Bounds on the charge gap of a C₁₂H₁₂ non-Kekulé diradical with one pentagon in the Hubbard model

The molecule is C₁₂H₁₂, with the SMILES [CH2]C(=C)C=C([CH2])C1=CC=CC1=C. Its 12 carbons, numbered in that order, have one π orbital each, and the 12 bonds are 1–2–3, 4–5–6, 7–8–9–10–11–12, 2–4, 5–7 and 7–11. The Hamiltonian is H = −t Σ hᵢⱼ + U Σ nᵢ↑nᵢ↓, where hᵢⱼ = Σσ (c†ᵢσ cⱼσ + h.c.) hops along a bond. Here t = 1 and U = 2, so energies are in units of t.

E(N) is the lowest energy of this finite lattice model with N π electrons and any spin. We bound Δ = E(13) + E(11) − 2E(12), the model's ionization energy less its electron affinity.

Bounds are rounded outwards (lower ones down, upper ones up). Differences and percentages come from the printed numbers.

The Hückel levels are −2.3144, −1.8672, −1.3352, −1, −0.4971, 0 (twice), 0.2367, 1.1259, 1.6576, 1.7945 and 2.1991, so 12 free electrons leave an open shell, with two in the two orbitals at 0.

energy | N = 11 | N = 12 | N = 13 | second difference
free electrons | −14.0278 | −14.0278 | −14.0278 | 0.0000
least interaction energy | 0 | 0 | 2 | 2
best determinant found (upper bounds) | −9.317 | −8.708 | −7.638 | 0.461
Lanczos vector (upper bounds) | −9.985 | −9.375 | −8.156 | 0.609

The Lanczos vectors have spins 1/2, 1 and 3/2. To prove Δ > 0, lower bounds on E(11) and E(13) must add up to more than 2×(−9.375) = −18.750. For each N we minimize ⟨H⟩ over moments for which ⟨A†B⟩ is a positive semidefinite matrix and ⟨A†(Σnᵢ − N)⟩ = 0, averaging over the symmetry (1↔3), and verify the dual solution in interval arithmetic. For N = 11 and 13 every multiplet has a member with total Sᶻ = ½, so that is fixed too. Rung 0 draws A and B from 1, cᵢσ, nᵢ, nᵢ↑nᵢ↓, cᵢ↑cᵢ↓ and the spins Sᵢ, and each later rung adds a family, all together with adjoints, spin-rotated images and i ↔ j.

rung | added | most moments | seconds | E(11) ≥ | E(12) ≥ | E(13) ≥ | Δ ≥ | Δ ≤
0 | – | 758 | 1.6 | −13.930 | −13.871 | −11.917 | −7.097 | 9.601
1 | nᵢ↓cᵢ↑ on the 12 atoms | 1092 | 3.1 | −10.793 | −10.158 | −8.945 | −0.988 | 2.175
2 | Sᶻᵢcⱼ↑ + S⁻ᵢcⱼ↓ on the 12 bonds | 2353 | 20 | −10.347 | −9.663 | −8.496 | −0.093 | 1.185
3 | c†ᵢσ cⱼσ′ and cᵢσ cⱼσ′ on the 12 bonds | 4078 | 81 | −10.313 | −9.625 | −8.457 | −0.020 | 1.109

No rung decides the sign of Δ, which the trial states put at 0.609. The last brackets on the three energies are 0.328, 0.250 and 0.301 wide, which makes that on Δ 1.129 wide, or 185% of the trial states' |Δ|.

Rung 2 gives these bounds when it is told less about the sector.

rung 2 with | E(11) ≥ | E(12) ≥ | E(13) ≥ | Δ ≥ | Δ ≤
no condition on Sᶻ | −10.362 | −9.663 | −8.505 | −0.117 | 1.185
only ⟨Σnᵢ⟩ = N | −10.362 | −9.663 | −8.505 | −0.117 | 1.185

These are some of the last rung's uncertified moments, with the symmetry-averaged trial states' in brackets.

moment | N = 11 | N = 12 | N = 13
⟨n₁⟩ | 0.912 (0.917) | 0.997 (1.001) | 1.046 (1.007)
⟨n₂⟩ | 0.915 (0.935) | 0.996 (1.000) | 1.048 (1.006)
⟨n₄⟩ | 0.833 (0.719) | 0.995 (1.004) | 1.090 (1.026)
⟨n₅⟩ | 0.906 (0.893) | 0.994 (1.000) | 1.054 (1.021)
⟨n₆⟩ | 0.885 (0.769) | 0.995 (1.006) | 1.068 (1.042)
⟨n₇⟩ | 0.971 (1.031) | 1.046 (1.041) | 1.133 (1.170)
⟨n₈⟩ | 0.944 (0.976) | 1.027 (1.026) | 1.130 (1.170)
Σ⟨nᵢ↑nᵢ↓⟩ | 1.337 (1.570) | 1.727 (1.872) | 2.313 (2.461)

For other values of U rung 2 gives:

U | E(11) | E(12) | E(13) | Δ ≥ | trial Δ | Δ ≤
1 | [−11.897, −11.773] | [−11.593, −11.473] | [−10.976, −10.791] | 0.073 | 0.382 | 0.622
4 | [−8.345, −7.589] | [−6.994, −6.445] | [−4.476, −3.837] | 0.069 | 1.464 | 2.562
8 | [−6.359, −5.364] | [−4.244, −3.692] | [1.584, 2.466] | 2.609 | 4.486 | 5.590
16 | [−4.901, −3.896] | [−2.259, −1.923] | [11.088, 12.011] | 10.033 | 11.961 | 12.633